Replacing the long-range repulsion in a 12-dot piece of the triangular lattice by a short-range lower bound

The dots, with one orbital each, lie on a triangular grid:

 1   2   3   4
   5   6   7
 8   9  10  11
      12

The 22 nearest-neighbour bonds are 1–2–3–4, 5–6–7, 8–9–10–11, 1–5, 2–5, 2–6, 3–6, 3–7, 4–7, 5–8, 5–9, 6–9, 6–10, 7–10, 7–11, 9–12 and 10–12. The Hamiltonian is H = −t Σ hᵢⱼ + U Σ nᵢ↑nᵢ↓ + Σ Vᵢⱼnᵢnⱼ, where hᵢⱼ = Σσ (c†ᵢσ cⱼσ + h.c.) hops along a bond. Here t = 1 and U = 6, so energies are in units of t. The last sum has each pair of dots once. At r spacings apart, Vᵢⱼ is 2/r rounded to 0.01.

E₀ is the lowest energy of this finite extended Hubbard model with four electrons. How much of the repulsion can a short-range model keep, while staying below it as an operator?

Bounds are rounded outwards (lower ones down, upper ones up), and the uniform repulsion W is rounded down. Errors come from the printed numbers.

Up to one-body terms the repulsion is ½Σᵢⱼ Vᵢⱼnᵢnⱼ, with Vᵢᵢ = U. Some of its rows are:
dot 1: 6.00, 2.00, 1.00, 0.67, 2.00, 1.15, 0.76, 1.15, 1.00, 0.76, 0.58, 0.67
dot 2: 2.00, 6.00, 2.00, 1.00, 2.00, 2.00, 1.15, 1.00, 1.15, 1.00, 0.76, 0.76
dot 5: 2.00, 2.00, 1.15, 0.76, 6.00, 2.00, 1.00, 2.00, 2.00, 1.15, 0.76, 1.00
dot 6: 1.15, 2.00, 2.00, 1.15, 2.00, 6.00, 2.00, 1.15, 2.00, 2.00, 1.15, 1.15
dot 8: 1.15, 1.00, 0.76, 0.58, 2.00, 1.15, 0.76, 6.00, 2.00, 1.00, 0.67, 1.15
dot 9: 1.00, 1.15, 1.00, 0.76, 2.00, 2.00, 1.15, 2.00, 6.00, 2.00, 1.00, 2.00

Put xᵢ = nᵢ − ρᵢ, with ρ = (0.39, 0.29, 0.29, 0.39, 0.44, 0.29, 0.44, 0.33, 0.34, 0.34, 0.33, 0.13) rounded from the symmetry-averaged density of H's numerical ground state, so that Σxᵢ = 0; all eigenvalues below are on such neutral vectors. If V − W is positive semidefinite on them, dropping ½x·(V − W)x can only lower the energy. This is Onsager's argument, and it leaves the repulsion W and a one-body potential. The simpler model's ground state, tried in the full H, also gives an upper bound. A uniform on-site W can be as large as V's least eigenvalue, 3.206, whose charge pattern is (0.16, −0.17, −0.17, 0.16, −0.33, 0.70, −0.33, 0.17, −0.24, −0.24, 0.17, 0.13). With W = 3.2, the dropped term's mean in H's numerical ground state is spread over V's eigenvectors as follows.

eigenvalue v | ⟨x²⟩ along it | ½(v − 3.2)⟨x²⟩
3.206 | 0.3120 | 0.001
3.300 | 0.3308 | 0.017
3.419 | 0.3220 | 0.035
3.496 | 0.3134 | 0.046
3.727 | 0.3577 | 0.094
4.027 | 0.3096 | 0.128
4.754 | 0.2148 | 0.167
5.172 | 0.2318 | 0.229
5.191 | 0.2064 | 0.205
7.403 | 0.1552 | 0.326
8.023 | 0.0970 | 0.234

A small semidefinite program then chooses, for each of two ranges, a W that is positive semidefinite on neutral vectors and makes that mean nearly least, and V − W ⪰ 0 is checked exactly after rounding. The table has one entry of each symmetry class where some W isn't 0.

dot or pair | V | W on-site | W up to one bond
1 | 6.00 | 3.87 | 4.68
2 | 6.00 | 3.19 | 4.63
5 | 6.00 | 3.20 | 4.64
6 | 6.00 | 2.93 | 4.52
8 | 6.00 | 3.88 | 4.50
9 | 6.00 | 3.20 | 4.41
12 | 6.00 | 4.04 | 4.46
1–2 | 2.00 | 0 | 0.89
1–5 | 2.00 | 0 | 0.80
2–3 | 2.00 | 0 | 0.78
2–5 | 2.00 | 0 | 0.79
2–6 | 2.00 | 0 | 0.67
5–6 | 2.00 | 0 | 0.68
5–8 | 2.00 | 0 | 0.79
5–9 | 2.00 | 0 | 0.72
6–9 | 2.00 | 0 | 0.64
8–9 | 2.00 | 0 | 0.69
9–10 | 2.00 | 0 | 0.61
9–12 | 2.00 | 0 | 0.59

Each interacting model's energy is certified by Cholesky factorization in every spin sector, in about 2.3 s. The best determinant found, which breaks spin symmetry with |n↑ − n↓| up to 0.35, gives −3.878, which is 0.373 above the last row's upper bound. Errors are measured from that bound, as shares of this correlation energy.

W | largest eigenvalue of V − W | dropped term's mean in H's state | Σ⟨nᵢ↑nᵢ↓⟩ in the simpler model | E₀ ≥ | E₀ ≤ | lower bound's error
none (Hartree) | 8.02 | 6.044 | 0.54 | −11.252 | −1.518 | 1877%
uniform on-site | 4.82 | 1.482 | 0.13 | −5.886 | −4.081 | 438%
on-site | 4.51 | 1.142 | 0.13 | −5.492 | −4.113 | 333%
up to one bond | 1.79 | 0.354 | 0.13 | −4.616 | −4.239 | 98%
all of V | 0.00 | 0.000 | 0.13 | −4.252 | −4.251 | –

Cutting V off in the fluctuations x, while keeping the one-body potential, isn't safe. Taking U alone or U and the bonds' Vᵢⱼ as W leaves least eigenvalues of −2.79 and −2.79 in V − W, and gives energies of about −1.842 and −4.013, both above E₀. The uniform model's lowest state is a triplet, while the full model's is a singlet.